A donor in a flat parabolic wire

The confinement has ω_x = 0.25. In effective atomic units and without spin, H = ½p² + 0.03125x² − 1/r. Enclose E, the second level with even parity under x → −x and even parity under y → −y, in the 2D continuum.

Bounds, including intermediate ones, are rounded outwards (lower ones down, upper ones up), and each ε up to which W ≥ 0 is proved is rounded down. Gaps and percentages come from the printed numbers.

Expanded, H = H₀ − 1/r with H₀ = ½p² + 0.03125x². Its normal modes have Ω = 0.25 along x, and motion along y is free. So its spectrum in the sector starts at E₀ = 0.125.

Dropping the harmonic terms leaves the Coulomb level n = 3/2, so E ≥ −2/9. Giving 0.465p² to the attraction puts its level n = 3/2 at −(2/9)/0.93. Then H₀ − 0.465p² starts at 0.125·√0.07 ≥ 0.0330. Together, E ≥ −0.2060.

To prove E ≥ ε, show that H − ε has at most one negative eigenvalue. For a share t of the kinetic energy, write H − ε = [t(p² + λ²)/2 − 1/r] + W. The bracket is diagonal in the Sturmians, which are Coulomb functions with the common exponent λ and ⟨1/r⟩ = 1. Its entries are tλn − 1, with n = radial nodes + |m| + ½, so only the first few are negative. If W ≥ 0, then W ≥ WP(PWP)⁻¹PW for any projector P (Aronszajn), and with P on a few Sturmians that leaves a finite matrix. For one function φ, with w = ⟨s, Wφ⟩ on each Sturmian s, the determinant changes sign, so that one negative eigenvalue is lifted, if ⟨φ, Wφ⟩ + Σw²/(tλn − 1) < 0. Sturmians left out of a table have w = 0.

Take t = 0.49, λ = 1 and ε = −0.163. Then H₀ − 0.245p² starts at 0.125·√0.51 ≥ 0.089267. That is at least ε + tλ²/2 = 0.082, so W ≥ 0. For the single Sturmian φ with n, abs(m) = 3/2, 0,
  Wφ = [0.765/r − 0.337 + 0.03125x²]φ.
The table has each operator's element between s and φ at λ = 1. By scaling, w is their sum with the weights −0.337 and 0.03125, plus 0.765 for s = φ.
s (n, abs(m)) | overlap | x² | w | tλn − 1 | w²/(tλn − 1)
1/2, 0 | −1/2 | −9/8 | 0.1333 | −0.755 | −0.02353
3/2, 0 | 3/2 | 39/8 | 0.4118 | −0.265 | −0.6399
5/2, 0 | −1 | −63/8 | 0.09091 | 0.225 | 0.03673
5/2, 2 | 0 | −25√3/8 | −0.1691 | 0.225 | 0.1271
7/2, 0 | 0 | 45/8 | 0.1758 | 0.715 | 0.04322
7/2, 2 | 0 | 11√15/8 | 0.1664 | 0.715 | 0.03873
9/2, 0 | 0 | −3/2 | −0.04688 | 1.205 | 0.0018
9/2, 2 | 0 | −3√5/4 | −0.05241 | 1.205 | 0.0023
The last column and ⟨φ, Wφ⟩ = 0.4118 add up to −0.0018 < 0. That lifts one of the two negative eigenvalues, so E ≥ −0.163.

A mixture φ = Σ c·s does better, at t = 0.74, λ = 0.7 and ε = −0.12. Then H₀ − 0.37p² starts at 0.125·√0.26 ≥ 0.063737. That covers ε + tλ²/2 = 0.0613. With ⟨X⟩ for ⟨s, Xφ⟩ at λ = 0.7,
  w = ⟨s, Wφ⟩ = 0.182·n·c − 0.125⟨1⟩ + 0.03125⟨x²⟩.
s (n, abs(m)) | c | ⟨1⟩ | ⟨x²⟩ | w | tλn − 1 | w²/(tλn − 1)
1/2, 0 | 5 | −10.7143 | −35.7988 | 0.67558 | −0.741 | −0.616
3/2, 0 | 20 | 33.571 | 128.42 | 5.2768 | −0.223 | −124.86
5/2, 0 | 4 | −14.2857 | −132.474 | −0.53410 | 0.295 | 0.967
5/2, 2 | 4 | 12.689 | −71.861 | −2.0118 | 0.295 | 13.720
7/2, 0 | 0 | −8.5714 | −6.6696 | 0.86300 | 0.813 | 0.916
7/2, 2 | 1 | −1.3888 | 2.3779 | 0.88491 | 0.813 | 0.963
9/2, 0 | 0 | 0 | 67.588 | 2.1121 | 1.331 | 3.3516
9/2, 2 | 0 | −2.4744 | 41.201 | 1.5968 | 1.331 | 1.9157
9/2, 4 | 0 | 0 | 59.284 | 1.8526 | 1.331 | 2.5786
11/2, 0 | 0 | 0 | −12.6015 | −0.39380 | 1.849 | 0.0839
11/2, 2 | 0 | 0 | 7.4160 | 0.23175 | 1.849 | 0.0290
11/2, 4 | 0 | 0 | 30.3398 | 0.94812 | 1.849 | 0.486
13/2, 0 | 0 | 0 | −8.4686 | −0.26464 | 2.367 | 0.0296
13/2, 2 | 0 | 0 | −16.363 | −0.51134 | 2.367 | 0.110
13/2, 4 | 0 | 0 | −22.406 | −0.70019 | 2.367 | 0.207
Here Σ cw = 99.62 and the last column sums to −100.1. Their total is negative, so E ≥ −0.12.

Now P takes all Sturmians with n ≤ N. The upper bound is Rayleigh–Ritz's in the same shells, with its own λ, and both are checked in interval arithmetic.
N | functions | λ | t | lower | upper | gap/binding | seconds, given λ
3/2 | 2 | 0.9 | 0.533 | −0.132 | −0.053 | 0.33 | 0.03
5/2 | 4 | 0.75 | 0.68 | −0.1214 | −0.102 | 0.081 | 0.02
9/2 | 9 | 1 | 0.42 | −0.1157 | −0.1124 | 0.014 | 0.02
13/2 | 16 | 1 | 0.418 | −0.11418 | −0.11382 | 0.0015 | 0.04
19/2 | 30 | 1 | 0.418 | −0.113972 | −0.113938 | 1.4e-4 | 0.04
27/2 | 56 | 1.2 | 0.303 | −0.11395532 | −0.11395420 | 4.7e-6 | 0.07
39/2 | 110 | 1.5 | 0.2 | −0.113954629 | −0.113954615 | 5.9e-8 | 0.06
The binding energy obeys 0.238954615 ≤ E₀ − E ≤ 0.238954629, and relative gaps use its lower end. The earlier lower bounds fall short of the best upper one by 45% (free atom), 39% (shared kinetic energy), 21% (one-function projection) and 2.5% (mixture). For a host like GaAs (mass 0.067, permittivity 12.5) the energy unit is 11.7 meV, so this level lies about 2.80 meV below E₀.

Perturbation theory from −2/9 adds 117/512 at first order, and −0.2797 (|m| = 0) and −0.3294 (|m| = 2) at second order. Its total, −0.603, is below the best lower bound by 205% of the binding energy.

Keeping only the lowest angular momenta, at N = 19/2 and the same λ, with t searched afresh:
max abs(m) | its weight in ψ at N = 39/2 (uncertified) | lower | upper
0 | 0.8407 | −0.127 | −0.069
2 | 0.1489 | −0.1160 | −0.1086
4 | 0.0095 | −0.11427 | −0.11327
6 | 8.0e-4 | −0.114015 | −0.113858

At N = 19/2 and λ = 1, a small t leaves more Sturmians with tλn < 1, and a large t makes W ≥ 0 fail sooner:
t | 1/(tλ) | W ≥ 0 is proved up to ε = | lower
0.04 | 25.0 | 0.1024 | none found
0.1 | 10.0 | 0.0685 | none found
0.2 | 5.00 | 0.0118 | −0.11410
0.418 | 2.39 | −0.1137 | −0.113972
0.7 | 1.43 | −0.2816 | −0.282

The best Ritz function's moments (uncertified) are ⟨1/r⟩ ≈ 0.504, ⟨x²⟩ ≈ 2.20 and ⟨y²⟩ ≈ 9.81.

Other levels, bounded the same way:
sector | level | lower | upper | level − E ≥ | ≤
odd in x, even in y | 1 | −0.07041 | −0.07040 | 0.04354 | 0.04356
even in x, odd in y | 1 | −0.16685 | −0.16684 | −0.05290 | −0.05288
odd in x, odd in y | 1 | 0.18330 | 0.18331 | 0.29725 | 0.29727
even in x, even in y | 1 | −1.99420 | −1.99419 | −1.88025 | −1.88023

Varying a factor on the confining frequencies:
factor | E₀ | binding at least | at most
0.3 | 0.0375 | 0.24232 | 0.24235
0.7 | 0.0875 | 0.24273 | 0.24275
1 | 0.125 | 0.23895 | 0.23896
1.4 | 0.175 | 0.23451 | 0.23452
So the binding energy isn't monotonic in it.